Quantum free energy of scalar vibrations on the hyperkagome lattice with two types of bond at T = 1/10

The infinite hyperkagome lattice has sites A to F in each cell (r₁,r₂,r₃). With a bare letter meaning cell 0, the bonds of type 1 are the translates of A–B(1,0,0), A–D, B–C, B–E, B–F(−1,0,−1), C–D, D–E(0,−1,0) and D–F; those of type 2 are the translates of A–C, A–F(0,0,−1), C–E and E–F(0,1,0). Each site has one displacement u, with mass 1. Bonds have energy ½κ(u − u′)², with κ = 1 on type 1 and 2 on type 2. With ħ and Boltzmann's constant 1, bound W, the excess of the quantum over the classical free energy per mode.

Bounds are rounded outwards (lower ones down, upper ones up), and the gaps between them come from the printed numbers. The factor by which the site weights grow is rounded up to a multiple of 1/2.

W is the mean of g = T ln(sinh y/y), y = 5√x, over the eigenvalues x = ω² of D, the matrix of force constants. As a sum of T ln(1 + x/ν²) over Matsubara frequencies ν, g(x) has derivatives of alternating sign. The absolute entries of D map the site weights (3, 2, 3, 2, 3, 3) to (34, 20, 34, 20, 34, 34), at most 23/2 times as much, so x ≤ 23/2.

Summing the squares in a row of Dᵏ gives the diagonal of D²ᵏ.
At A, C, E and F, D²: 6² + 2×2² + 2×1² = 46; D⁴: 46² + 2×23² + 2×8² + 2×4² + 2×2² + 4×1² = 3346.
At B and D, D²: 4² + 4×1² = 20; D⁴: 20² + 4×8² + 4×2² + 4×1² = 676; D⁶: 112² + 4×57² + 4×27² + 4×10² + 4×4² + 4×2² + 8×1² = 28944.

For k = 0, 1, …, the moments mₖ = ⟨xᵏ⟩ begin 1, 16/3, 112/3, 880/3, 2456, 64216/3, 575104/3, 5250632/3. The means of (23/2 − x)xᵏ begin 37/6, 24, 136, 2752/3, 20516/3, 54460.

A Gauss, Radau or Lobatto rule replaces the spectrum by a few weighted nodes with the same moments up to order K, fixing none, one or both ends of x's range as nodes. The others are the roots of a polynomial that is orthogonal under the weight which vanishes at those ends. The rule integrates a Hermite interpolant of g, whose remainder has one sign, so rules with a node at 0 give lower bounds and the others upper bounds.
K = 1: Lobatto gives (37/69) g(0) + (32/69) g(23/2), so W ≥ 0.622.
   Gauss gives g(16/3), so W ≤ 0.841.
K = 2: Radau gives (5/21) g(0) + (16/21) g(7), so W ≥ 0.758.
   Radau gives 0.8105 g(144/37) + (320/1689) g(23/2) ≈ 0.5578 + 0.2545, so W ≤ 0.813.
K = 3: Lobatto gives (197/1173) g(0) + (432/595) g(17/3) + (256/2415) g(23/2) ≈ 0 + 0.634 + 0.142, so W ≥ 0.776.
   Gauss, from the roots of 5x² − 53x + 96, gives 0.4944 g((53 − √889)/10) + 0.5056 g((53 + √889)/10) ≈ 0.242 + 0.558, so W ≤ 0.800.
K = 4: Radau, from the roots of 12x² − 151x + 397, gives (119/1191) g(0) + 0.5147 g(3.742) + 0.38539 g(8.8415) ≈ 0 + 0.3453 + 0.4422, so W ≥ 0.7875.
   Radau, from the roots of 591x² − 5384x + 7920, gives 0.3975 g(1.844) + 0.5500 g(7.266) + 0.05253 g(23/2) ≈ 0.1662 + 0.5601 + 0.0706, so W ≤ 0.7969.
K = 5: Lobatto, from the roots of 990x² − 11073x + 24907, gives 0.07849 g(0) + 0.445258 g(3.11924) + 0.44621 g(8.0656) + 0.0300444 g(23/2) ≈ 0 + 0.265343 + 0.484299 + 0.040356, so W ≥ 0.7899.
   Gauss, from the roots of 238x³ − 3764x² + 16027x − 14768, gives 0.2695 g(1.270) + 0.44535 g(5.2678) + 0.2851 g(9.278) ≈ 0.08658 + 0.37153 + 0.33680, so W ≤ 0.7950.
K = 6: Radau, from the roots of 1846x³ − 32432x² + 165046x − 221645, gives 0.04828 g(0) + 0.3120 g(2.118) + 0.3976 g(5.993) + 0.2421 g(9.458) ≈ 0 + 0.1435 + 0.3595 + 0.2893, so W ≥ 0.7923.
   Radau, from the roots of 269774x³ − 3947638x² + 15261755x − 12466384, gives 0.23476 g(1.1128) + 0.4162 g(4.717) + 0.3357 g(8.803) + 0.01336 g(23/2) ≈ 0.06851 + 0.32385 + 0.38420 + 0.01795, so W ≤ 0.7946.

Gaps are relative to the last row's midpoint, W ≈ 0.794, and some odd K are skipped.
K | W ≥ | W ≤ | gap/W
6 | 0.7923 | 0.7946 | 0.29%
7 | 0.7928 | 0.7942 | 0.18%
8 | 0.79341 | 0.79402 | 0.077%
10 | 0.79371 | 0.79390 | 0.024%
12 | 0.793788 | 0.793853 | 0.0082%
14 | 0.793809 | 0.793835 | 0.0033%
16 | 0.7938200 | 0.7938286 | 0.0011%
These rules and 16 exact moments took 0.2 s. The Wigner–Kirkwood series begins 20/9 − 350/27 + 275000/1701 − 959375/378 ≈ −2387, with growing terms. Over a range of T, K = 8 gives:
T | W ≥ | W ≤
2/5 | 0.435441 | 0.435442
1/5 | 0.630779 | 0.630834
1/10 | 0.79341 | 0.79402
1/20 | 0.9084 | 0.9101
1/40 | 0.9828 | 0.9855

Doubling the mass of every C changes the moments to 1, 29/6, 187/6, 682/3, 3553/2, …, and K = 16 then gives 0.7435003 ≤ W′ ≤ 0.7435071. The reduced isotopic partition-function ratio r per C has ln r = 6(W − W′)/T, so 3.01877 ≤ ln r ≤ 3.01970, where Bigeleisen and Mayer's first-order formula gives 12.5.